Band bottom of a body-centred tetragonal array of quantum dots with space group I4₁md

A particle in the infinite continuum has H = −∇²/(4π²) + V. The cell is spanned by perpendicular vectors of lengths 1, 1 and 0.8, with the extra translation (1/2, 1/2, 1/2). With centres in fractional coordinates, V = −1 in balls of radius 0.09 centred at (0, 0, 0.55) and (0, 1/2, 0.8); V = −1 in balls of radius 0.19 centred at (0, 0, 0) and (0, 1/2, 1/4); and V = 0 elsewhere. Bound its least energy E₀.

Bounds are rounded outwards (lower ones down, upper ones up), and each term in a sum's upper bound is rounded up. Percentage widths come from the printed numbers.

The balls fill f = 4×(4π/3)×0.09³/0.8 ≈ 0.015268 and 4×(4π/3)×0.19³/0.8 ≈ 0.143655 of the cell. So ⟨V⟩ ≈ −0.158923, its variance is σ² ≈ 0.13367, and −1 ≤ E₀ ≤ −0.1589. Wave vectors are listed in the reciprocal basis, so exp(2πi G·r) is periodic for integers G = (h, j, l) with h + j + l even, and |G|² = h² + j² + 1.5625l². The ground state is periodic, and every wave but the constant has kinetic energy t = |G|² ≥ 2. Temple's bound is ⟨V⟩ − σ²/(2 − 1 − ⟨V⟩) ≥ −0.275. Capping all those t at 2 lowers H to 2 + V minus 2 times the projector on the constant. So E is a lower bound if 2 + V − E is positive, with harmonic mean at least 2. At E = −0.2536 that mean is 1/(0.015268/1.2536 + 0.143655/1.2536 + 0.841077/2.2536) ≈ 2.00005.

The Fourier coefficients are V(G) = Σ V f F S, where F = 3(sin x − x cos x)/x³ at x = 2π|G| × radius, and S is the mean of exp(−2πi G·r) over the centres. Let w sum |V(G)|² over a set of equivalent G, so that by Parseval the w total σ². Among the first shells, it vanishes for (1, 1, 0), (0, 0, 2) and (3, 1, 0). Off the constant, H ≥ t − 1, so by the Schur complement any E below 1 with Σ w/(t − 1 − E) ≤ ⟨V⟩ − E is a lower bound. Try E = −0.1945, with F and w calculated from unrounded values:

G | count | t | x | F | S | w | w/(t − 0.8055) ≤
(1, 0, 1) | 8 | 2.5625 | 0.91, 1.91 | 0.920, 0.679 | −0.321 + 0.630i, 0.5 − 0.5i | 0.02845 | 0.01620
(2, 0, 0) | 4 | 4 | 1.13, 2.39 | 0.878, 0.535 | 1, 1 | 0.03253 | 0.01019
(2, 1, 1) | 16 | 6.5625 | 1.45, 3.06 | 0.805, 0.328 | −0.630 − 0.321i, 0.5 + 0.5i | 0.010186 | 0.00177
(2, 2, 0) | 4 | 8 | 1.60, 3.38 | 0.766, 0.238 | 1, 1 | 0.008411 | 0.00117
(1, 1, 2) | 8 | 8.25 | 1.62, 3.43 | 0.760, 0.224 | 0.809 − 0.588i, 1 | 0.01415 | 0.00191

The remaining 0.0399, or 30% of σ², has t ≥ 10.25 and adds at most 0.00423. The total, 0.03547, is under ⟨V⟩ − E ≥ 0.03557, so E₀ ≥ −0.1945, which beats −0.2536.

Now keep all waves below t = Λ, and write [g] for a function's matrix in them. Schur's bound subtracts ([V²] − [V]²)/(Λ − 1 − E) from [V]. Capping the kinetic energy at Λ replaces [V] by [1/(Λ + V − E)]⁻¹ − Λ + E, since a positive g is at least [1/g]⁻¹. Either way, E is a lower bound if t plus that matrix has no eigenvalue below E.

waves | Λ | Ritz (upper) | Schur | capped | width/(⟨V⟩ − E₀) | time
1 | 2 | −0.158 | −0.265 | −0.254 | 339% | 3 ms
17 | 6.25 | −0.180 | −0.197 | −0.196 | 57% | 4 ms
47 | 10 | −0.1862 | −0.1911 | −0.1910 | 17% | 8 ms
167 | 22.25 | −0.1866 | −0.1885 | −0.1884 | 6.4% | 74 ms
369 | 38.6 | −0.18710 | −0.18778 | −0.18777 | 2.4% | 0.5 s
995 | 72 | −0.18722 | −0.18749 | −0.18749 | 0.95% | 11 s

So −0.18749 ≤ E₀ ≤ −0.18722. The table's percentages take ⟨V⟩ − E₀ as 0.028297. From 167 waves on, the width falls about as Λ^−1.6. The Ritz state has kinetic energy 0.033, and 1.5% and 20% of its weight in the two sets of balls, which fill 1.5% and 14%.

Second-order perturbation theory has Σw/t ≈ 0.01110 + 0.00813 + 0.00155 + 0.00105 + 0.00172, plus at most 0.00390. Its energy, in [−0.1864, −0.1824], is provably too high.

At other strengths:

V scaled by | ⟨V⟩ | capped, one wave | E₀ from 369 waves
−1 | 0.1589 | 0.1099 | [0.13717, 0.13767]
0.25 | −0.0397 | −0.0443 | [−0.04135, −0.04130]
1 | −0.1589 | −0.2536 | [−0.18777, −0.18710]
4 | −0.6357 | −2.5072 | [−1.314, −1.298]